Weighted clusters for the transverse-field Ising antiferromagnet on the pyrochlore lattice, h = 1.2

Spins 1/2 with Pauli matrices X, Y, Z sit on the infinite pyrochlore lattice (corner-sharing tetrahedra). Its 3D cell has four sites (A1 to A4), and A2(0,0,−1) is A2 shifted by (0,0,−1) cells. Each cell's twelve bonds are equivalent, with J = 1: A1–A2, A1–A2(0,0,−1), A1–A3, A1–A3(1,0,0), A1–A4, A1–A4(0,1,0), A2–A3, A2–A3(1,0,1), A2–A4, A2–A4(0,1,1), A3–A4, A3–A4(−1,1,0).
H = Σ J ZᵢZⱼ − h Σ Xᵢ counts each bond once, with h = 1.2. Bound the ground-state energy per site, e.

Bounds are rounded outwards (lower ones down, upper ones up). Unless stated otherwise, gaps and percentages come from the printed numbers.

Let z be the mean of ⟨ZZ⟩ over the bonds and x that of ⟨X⟩ over the sites. Then e = 3z − 1.2 x. A site's X term anticommutes with its half of its bonds, of norm 3. Their squares add, so e ≥ −√(1.2² + 3²) ≥ −3.2311.

Any state bounds e from above. These repeat a unit along the given cell vectors, perhaps with commuting or disjoint gates on top, so that interval arithmetic can evaluate them on the infinite lattice.
optimized unit | repeated by | e ≤
four unentangled spins | (1,0,0) (0,1,0) (0,0,1) | −1.36 + 10⁻⁶
four spins with 12 commuting gates exp(−iθSᶻSᶻ), one a bond, in local axes | (1,0,0) (0,1,0) (0,0,1) | −1.5113
one 16-site cluster | (1,1,1) (1,−1,1) (1,−1,−1) | −1.4575
one 16-site cluster joined by four 4-site gates | (1,1,1) (1,−1,1) (1,−1,−1) | −1.5326

For Anderson's cluster bound, spread one cell's total couplings, 12 for z and −4.8 for x, over the matching terms in a cluster, to make an operator W. Averaged over its symmetry copies, ⟨W⟩ = 4e in the ground state, so e ≥ λ/4 for its lowest eigenvalue λ. The weights can be tuned, and other terms added with weights that cancel over equivalent places, since neither changes that average. These are six of 42 clusters tried with tuned weights, each the best trade-off of bound and simplicity in its size range, except II, picked as a weaker contrast:
I, A1 with four of its six neighbours: A1, A2(0,0,−1), A3(1,0,0), A4(0,1,0), A2
II, a hexagon: A1, A2, A3(1,0,1), A1(1,0,1), A2(1,0,0), A3(1,0,0)
III, A1 with its six neighbours: A1, A2, A3, A4, A2(0,0,−1), A3(1,0,0), A4(0,1,0)
IV, A1 with its six neighbours and two further sites: A1, A2(0,0,−1), A3(1,0,0), A4(0,1,0), A2, A3, A4, A3(0,0,−1), A4(0,0,−1)
V, a bond with its eight neighbours: A1, A2, A3, A4, A1(0,0,1), A2(0,0,−1), A3(1,0,0), A4(0,1,0), A3(1,0,1), A4(0,1,1)
VI, a tetrahedron with nine of its twelve neighbours: A1, A2, A3, A4, A2(0,0,−1), A2(−1,0,−1), A2(0,−1,−1), A1(−1,0,0), A1(0,−1,0), A3(1,0,0), A4(0,1,0), A3(1,−1,0), A4(−1,1,0)

The table has certified lower bounds on e, with the number of free weights in brackets. The gap is from a row's best bound to the best trial state's energy, relative to that energy's magnitude, 1.5326.
cluster | sites | bonds | equal weights | tuned weights | added pair terms | added three-site terms | gap | seconds
I | 5 | 7 | −1.8021 | −1.6667 (7) | −1.6045 (15) | −1.6014 (33) | 4.5% | 0.1
II | 6 | 6 | −3.1218 | none free | none free | none free | 104% | <0.1
III | 7 | 12 | −1.6538 | −1.6099 (2) | −1.5773 (4) | −1.5766 (9) | 2.9% | 0.4
IV | 9 | 15 | −1.6869 | −1.6038 (14) | −1.5768 (50) | −1.5748 (251) | 2.8% | 45
V | 10 | 18 | −1.6456 | −1.5883 (9) | −1.5655 (30) | −1.5619 (133) | 1.9% | 28
VI | 13 | 24 | −1.6414 | −1.5764 (8) | −1.5631 (33) | not run | 2.0% | 42
On V, tuned weights close 51% of the gap from −1.6456, added pair terms 20% and added three-site terms 3.2%. The 5 sites of I beat the 6 of II by 1.5204.

Number the sites of V from 1 to 10. Each row's terms share its weight evenly.
for | terms | equal weight | mean in a ground state of that W | tuned weight
z | 1–2 | 2/3 | −0.249 | 1.53
z | 1–3, 1–4, 2–3, 2–4 | 8/3 | −0.219 | 4.62
z | 1–6, 2–5 | 4/3 | −0.228 | 1.25
z | 1–7, 1–8, 2–9, 2–10 | 8/3 | −0.228 | 2.5
z | 3–4 | 2/3 | −0.209 | 0.81
z | 5–9, 5–10, 6–7, 6–8 | 8/3 | −0.208 | 0.86
z | 7–8, 9–10 | 4/3 | −0.208 | 0.43
x | 1, 2 | −0.96 | 0.714 | −4.03
x | 3, 4 | −0.96 | 0.844 | −0.7
x | 5, 6 | −0.96 | 0.850 | −0.02
x | 7, 8, 9, 10 | −1.92 | 0.850 | −0.05
Equal weights let x be 0.714 on site 1 but 0.850 on the equivalent site 7. Tuning gives these two terms the weights −2.0 and −0.013, and both means become 0.810 in a mixture of the tuned W's lowest states. With these rounded weights, interval Cholesky factorization proves W ≥ −6.3531, so e ≥ −1.5883.

That optimum still tells apart operators that the lattice makes equivalent. Added terms equalize the sets (a), (b) and (c) in turn, each the best of up to four tried, using nine of the 21 further free weights.
set | added terms | mean just before its turn | weight
(a) | Y₁Y₂ | 0.211 | −0.61
(a) | Y₁Y₃, Y₁Y₄, Y₂Y₃, Y₂Y₄ | 0.233 | 0.161
(a) | Y₁Y₆, Y₂Y₅ | 0.206 | 0.005
(a) | Y₁Y₇, Y₁Y₈, Y₂Y₉, Y₂Y₁₀ | 0.206 | 0.01
(a) | Y₃Y₄ | 0.397 | 0.137
(a) | Y₅Y₉, Y₅Y₁₀, Y₆Y₇, Y₆Y₈ | 0.394 | 0.198
(a) | Y₇Y₈, Y₉Y₁₀ | 0.394 | 0.099
(b) | Y₁Y₉, Y₁Y₁₀, Y₂Y₇, Y₂Y₈ | −0.027 | 0.417
(b) | Y₃Y₅, Y₄Y₅, Y₃Y₆, Y₄Y₆ | −0.087 | −0.209
(b) | Y₃Y₈, Y₃Y₁₀, Y₄Y₇, Y₄Y₉ | −0.088 | −0.208
(c) | Y₁Y₅, Y₂Y₆ | −0.036 | 0.208
(c) | Y₃Y₇, Y₃Y₉, Y₄Y₈, Y₄Y₁₀ | −0.189 | −0.208
The eleven earlier weights are now 0.868, 3.504, 1.577, 3.155, 0.694, 1.468, 0.734, −3.788, −0.472, −0.18, −0.36. With this rounding, W ≥ −6.2701, so e ≥ −1.5676, a gain of 0.0207. With unrounded weights, the three steps bring 71%, 5% and 24% of the gain. The table's −1.5655 comes from a separate certificate, with all 30 free weights tuned to seven decimals.

The best lower bound is the table's entry for V with added three-site terms, whose certificate isn't printed. So −1.5619 ≤ e ≤ −1.5326, which is 0.1726 to 0.2019 below the unentangled state's −1.36. Diagonalizing 16 sites with periods (1,1,1) (1,−1,1) (1,−1,−1) gives an uncertified −1.5608.
uncertified mean | optimum of cluster V | best trial state | difference × coefficient in e
z | −0.1930 | −0.1724 | 0.0618
x | 0.8192 | 0.8462 | −0.0324
The last column adds up to 0.0294, which differs from cluster V's gap of 0.0293 owing to rounding.

Retuning cluster V, without added terms, at other values of h gives these bounds, beside its uncertified means:
h | e ≥ | z | x
0.45 | −1.0874 | −0.30 | 0.42
0.7 | −1.2206 | −0.26 | 0.63
0.95 | −1.3934 | −0.23 | 0.74
1.45 | −1.7964 | −0.19 | 0.85
1.7 | −2.0131 | −0.17 | 0.88
2.2 | −2.4626 | −0.15 | 0.92
Used as a trial state at another h, the original ground state has energy e + (−x)(h − 1.2), which can't be below that row's bound. Since e ≤ −1.5326, h = 2.2 gives x ≤ (−2.4626 + 1.5326)/(−1) ≤ 0.930 and h = 0.7 gives x ≥ (−1.2206 + 1.5326)/0.5 ≥ 0.624.